Cutting a C₂₄H₁₆ hydrocarbon with five hexagons into fragments: lower bounds in the Hubbard model

The molecule is C₂₄H₁₆, with the SMILES c1ccc(-c2cccc3ccc4ccc5ccccc5c4c23)cc1. Its 24 carbons, numbered in that order, have one π orbital each, and the 28 bonds are 1–2–…–22, 23–24, 1–24, 4–23, 5–22, 9–22, 12–21 and 15–20. The Hamiltonian is H = −Σ tᵢⱼhᵢⱼ + U Σ nᵢ↑nᵢ↓, where hᵢⱼ = Σσ (c†ᵢσ cⱼσ + h.c.) hops along a bond. The hopping tᵢⱼ is 0.9 on 4–5, and 1 on the other bonds, with U = 6.

We bound E₀, the lowest energy of this finite lattice model with 24 π electrons, using interacting pieces of at most six atoms.

Bounds are rounded outwards (lower ones down, upper ones up). Gaps and percentages come from the printed numbers.

From above, the best determinant found, which breaks spin symmetry with |n↑ − n↓| up to 0.89, gives −8.930 and a matrix-product state of bond dimension 300 gives E₀ ≤ −11.415, with a hopping energy of −21.3. For a lower bound, put xᵢ = nᵢ − 1 and qᵢ = xᵢ²/2. Since Σxᵢ = 0, the on-site terms equal 6Σqᵢ. If H is cut into pieces, E₀ is at least the sum of their lowest eigenvalues, each taken over all electron numbers N and spins S (Anderson's bound).

Start with the stars (an atom and its neighbours). Each term is shared equally among those of the 24 pieces that contain it. Like pieces share a row.

piece | how many | N, S | energy ≥
−(1/2)(h₁₂ + h₂₃) + 2(q₁ + q₂ + q₃) | 6 | 3, 1/2 | −0.6181
−(1/2)(h₂₃ + h₃₄) + 2(q₂ + q₃) + (3/2)q₄ | 10 | 3, 1/2 | −0.6500
−0.5(h₃₄ + h₄,₂₃) − 0.45h₄₅ + 2(q₃ + q₂₃) + 1.5(q₄ + q₅) | 1 | 4, 1 | −0.8586
−0.45h₄₅ − 0.5(h₅₆ + h₅,₂₂) + 1.5(q₄ + q₅ + q₂₂) + 2q₆ | 1 | 4, 1 | −0.8907
−(1/2)(h₅,₂₂ + h₉,₂₂ + h₂₁,₂₂) + (3/2)(q₅ + q₉ + q₂₁ + q₂₂) | 2 | 4, 1 | −0.9691
−(1/2)(h₈₉ + h₉,₁₀ + h₉,₂₂) + 2(q₈ + q₁₀) + (3/2)(q₉ + q₂₂) | 3 | 4, 1 | −0.9086
−(1/2)(h₁₅,₂₀ + h₁₉,₂₀ + h₂₀,₂₁) + (3/2)(q₁₅ + q₂₀ + q₂₁) + 2q₁₉ | 1 | 4, 1 | −0.9391

So E₀ ≥ −6×0.6181 − 10×0.6500 − 0.8586 − 0.8907 − 2×0.9691 − 3×0.9086 − 0.9391 = −17.5610. The pieces' ground states disagree: ⟨h₁₉,₂₀⟩ is 0.88 in {15, 19, 20, 21} but 1.17 in {18, 19, 20} (the symmetry-averaged trial state has 0.73), and ⟨q₅⟩ is 0.057 in {3, 4, 5, 23} but 0.143 in {4, 5, 6, 22} (the trial state has 0.074). Moving a little of a term to the piece where it contributes the higher energy raises the sum.

The next table tunes the shares, then adds a free-electron piece that spans the whole graph (its minimum is −Σ|one-electron levels|), and then lets overlapping pieces trade terms Sᵢ·Sⱼ, xᵢxⱼ and longer hops that cancel in the sum. A linking piece is a bond that those rings miss, with its neighbours if that makes at most six.

pieces | how many | atoms in each | equal | tuned | free piece | trades | gap/hopping energy | seconds
bonds | 28 | 2 | −30.57 | −30.41 | −25.28 | −25.28 | 65% | 6.0
stars | 24 | 3–4 | −17.57 | −14.53 | −14.53 | −14.41 | 14% | 11
connected triples | 40 | 3 | −19.41 | −16.90 | −16.90 | −16.86 | 26% | 20
hexagons with linking pieces | 6 | 6 | −14.97 | −14.38 | −14.37 | −14.28 | 13% | 29
connected sets of four | 67 | 4 | −18.98 | −13.93 | −13.93 | −13.55 | 10% | 170
bonds with all their neighbours | 28 | 4–6 | −16.89 | −13.39 | −13.39 | −13.04 | 7.6% | 130

For the bonds with all their neighbours, the three steps remove 64%, 0% and 6% of the equal shares' gap. The connected sets of four end above the hexagons with linking pieces, although the latter have up to six atoms.

Here is a whole certificate on the hexagons with linking pieces, with the shares from the column “tuned” rounded. A piece's slack is its mean in the trial state less its bound.

piece | copies | N, S | energy ≥ | slack
−(h₁₂ + h₁,₂₄ + h₂₃ + h₂₃,₂₄) − 0.6(h₃₄ + h₄,₂₃) + 6(q₁ + q₂ + q₂₄) + 5.7(q₃ + q₂₃) + q₄ | 1 | 6, 0 | −2.364 | 0.056
−0.4(h₃₄ + h₄,₂₃) − 0.9h₄₅ − 0.5h₅₆ − h₅,₂₂ + 0.3(q₃ + q₂₃) + 5q₄ + 6.1q₅ + 1.6q₂₂ | 1 | 6, 0 | −1.617 | 0.443
−0.5h₅₆ − (h₆₇ + h₇₈ + h₈₉) − 0.2h₉,₂₂ − 0.1q₅ + 6(q₆ + q₇ + q₈) + 2.6q₉ | 1 | 6, 0 | −1.823 | 0.227
−(h₉,₁₀ + h₁₀,₁₁ + h₁₁,₁₂ + h₂₁,₂₂) − 0.8h₉,₂₂ − 0.5h₁₂,₂₁ + 3.4q₉ + 6(q₁₀ + q₁₁) + 3q₁₂ + 2.9q₂₁ + 4.4q₂₂ | 1 | 6, 0 | −2.945 | 0.896
−(h₁₂,₁₃ + h₁₃,₁₄ + h₁₄,₁₅ + h₂₀,₂₁) − 0.5h₁₂,₂₁ − 0.6h₁₅,₂₀ + 3q₁₂ + 6(q₁₃ + q₁₄) + 3.2q₁₅ + 4.3q₂₀ + 3.1q₂₁ | 1 | 6, 0 | −2.838 | 0.939
−(h₁₅,₁₆ + h₁₆,₁₇ + h₁₇,₁₈ + h₁₈,₁₉ + h₁₉,₂₀) − 0.4h₁₅,₂₀ + 2.8q₁₅ + 6(q₁₆ + q₁₇ + q₁₈ + q₁₉) + 1.7q₂₀ | 1 | 6, 0 | −2.803 | 0.414

So E₀ ≥ −2.364 − 1.617 − 1.823 − 2.945 − 2.838 − 2.803 = −14.390. The slacks add up to 2.975, which is this certificate's gap, and 32% of that lies in the piece on {12, 13, 14, 15, 20, 21}. The best entry in the table of all the cuts gives −13.04 ≤ E₀ ≤ −11.415.